The ground-state spin of Mn₄Cr₂ as a ring of 6 with second-neighbour bonds

Sites 1, 2, 3, 6 are Mn²⁺ (s = 5/2); sites 4, 5 are Cr³⁺ (s = 3/2). H = Σ J Sᵢ·Sⱼ over 12 bonds (model values, cm⁻¹):
J = 12 on 3–4, 5–6
J = 10 on 4–5
J = 8 on 1–5, 2–4, 3–5, 4–6
J = 2 on 1–2, 1–3, 1–6, 2–3, 2–6
Without diagonalizing, which total spin from 0 to 13 has the least energy E(S)? M is the total Sᶻ.

Bounds are rounded outwards (lower ones down, upper ones up) unless marked “about”. Differences and the percentage come from the printed bounds.

Lieb–Mattis fails on the loop 1–2–3–1, with its 3 antiferromagnetic bonds. A best collinear state turns 2, 4, 5 down and frustrates 1–3, 1–6, 2–4, 4–5, for an energy −295 + 2×77.5 = −140 and |M| = 2.

S(A) sums the spins on the sites A, and a ⊗ b → c gives the sizes of two spins and of their sum. In a coupled state Sᵢ acts as gᵢS(A) (projection theorem), with g = 1 at first. Joining A to B adds the energy K times the product S(A)·S(B), where K = Σ J gᵢgⱼ over the bonds between them:
  Align S(1,4) to 4: g = 3/8 for s = 3/2 and 5/8 for s = 5/2.
  Align S(2,5) to 4: g = 3/8 for s = 3/2 and 5/8 for s = 5/2.
  Align S(3,6) to 5: g = 1/2.
  S(1,4) with S(2,5), 4 ⊗ 4 → 5: product (30 − 20 − 20)/2 = −5, K = 2×(5/8)×(5/8) + 2×8×(3/8)×(5/8) + 10×(3/8)×(3/8) = 5.9375, energy −29.6875; g scales by 1/2 and 1/2.
  S(1,2,4,5) with S(3,6), 5 ⊗ 5 → 0: product (0 − 30 − 30)/2 = −30, K = 4×2×(5/16)×(1/2) + 2×12×(3/16)×(1/2) + 2×8×(3/16)×(1/2) = 5, energy −150.
So min E ≤ −29.6875 − 150 = −179.6875, with S = 0. A matrix-product state certifies E(2) ≤ −198.76. Any sector with a lower bound above that is out.

Split H − 24M into solvable pieces, whose minima add up to a lower bound. M′ is a piece's own M:
  2 S₁·S₂ − 10M′ is least at 5/2 ⊗ 5/2 → 4: 2×(5/4) − 10×4 = −75/2
  4 S₄·S(2,3) is least at 3/2 ⊗ 5 → 7/2: 4×(−9) = −36; likewise S₅·S(1,6)
  (2/3) S₄·S(3,6) − 3M′ is least at 3/2 ⊗ 5 → 7/2: (2/3)×(−9) − 3×(7/2) = −33/2; likewise S₅·S(3,6)
  S(1,3,5)² − 7M′ is least at spin 5/2: 35/4 − 7×(5/2) = −35/4; likewise S(2,4,6)²
  S(1,5,6)² − 7M′ is least at spin 5/2: 35/4 − 7×(5/2) = −35/4; likewise S(2,3,4)²
  (5/2) S(3,4,5)² − 3M′ is least at spin 1/2: (5/2)×(3/4) − 3×(1/2) = 3/8; likewise S(4,5,6)²
  (1/3) S(3,6)·S(4,5) − M′ is least at 5 ⊗ 3 → 2: (1/3)×(−18) − 1×2 = −8
Bonds in several pieces get their full J: 4 + 2×2 = 8 on 1–5; 5 + 4 + 2 + 2/3 + 1/3 = 12 on 3–4; 5 + 2 + 2/3 + 1/3 = 8 on 3–5; 2×5 = 10 on 4–5 (and bonds equivalent by symmetry). The pieces' fields total 10 + 2×7 = 24 on 1, 2; 2×7 + 3×3 + 1 = 24 on 3, 4, 5, 6. Subtract the squares' s(s+1) terms, 665/4. The sum is −75/2 − 2×36 − 2×33/2 − 2×35/4 − 2×35/4 + 2×3/8 − 8 − 665/4 = −351, so at M = S, E(S) ≥ −351 + 24S. That reaches −198.76 at S ≈ 6.34, and excludes S ≥ 7.

A moment bound minimizes ⟨H⟩ requiring only ⟨O†O⟩ ≥ 0 for spin polynomials O of a given degree (at degree 3, scalars and vectors on connected sites), and that S² acts as S(S+1) in the moments used. Optimality adds two facts about a sector's lowest state: ⟨[H, Sᵢ·Sⱼ×Sₖ]⟩ = 0, and ⟨[O, [H, O]]⟩ ≥ 0 for O = Σ c Sᵢ·Sⱼ. Certified bounds on E(S) (costs are for S = 2), with a dash where one wasn't run:
S | multiplets | degree 1 (9 moments, <0.1 s) ≥ | degree 2 (75, <0.1 s) ≥ | + optimality (75, 0.1 s) ≥ | + degree 3 (415, 3 s) ≥ | trial ≤
0 | 66 | −231.82 | −191.10 | – | – | −179.68
1 | 186 | −243.74 | −197.56 | −197.35 | −196.58 | −196.56
2 | 276 | −247.54 | −200.49 | −200.03 | −198.79 | −198.76
3 | 324 | −247.38 | −199.25 | −198.78 | −197.41 | −197.39
4 | 328 | −243.44 | −194.27 | – | – | –
5 | 296 | −235.69 | −186.06 | – | – | –
6 | 240 | −223.89 | −174.57 | – | – | –
The spins not listed are already excluded.

Degree 1 removes none; degree 2 removes S = 0, 1, 4, 5 and 6; optimality removes none; degree 3 removes S = 3. E(2) is enclosed to 0.03 cm⁻¹ (0.015% of 198.76). So the ground state has S = 2, as the collinear state suggests. The lowest level of another spin lies between −197.41 + 198.76 = 1.35 and −197.39 + 198.79 = 1.4 cm⁻¹ higher. In H − hM, no higher spin crosses before h = 1.35 cm⁻¹, about 1.4 T at g = 2 (0.9337 cm⁻¹ per tesla).

Uncertified mean ⟨Sᶻᵢ⟩ at M = S = 2 in the last relaxation (trial state in brackets): −0.15 (−0.15) on {1,2}, 1.93 (1.93) on {3,6}, −0.78 (−0.78) on {4,5}.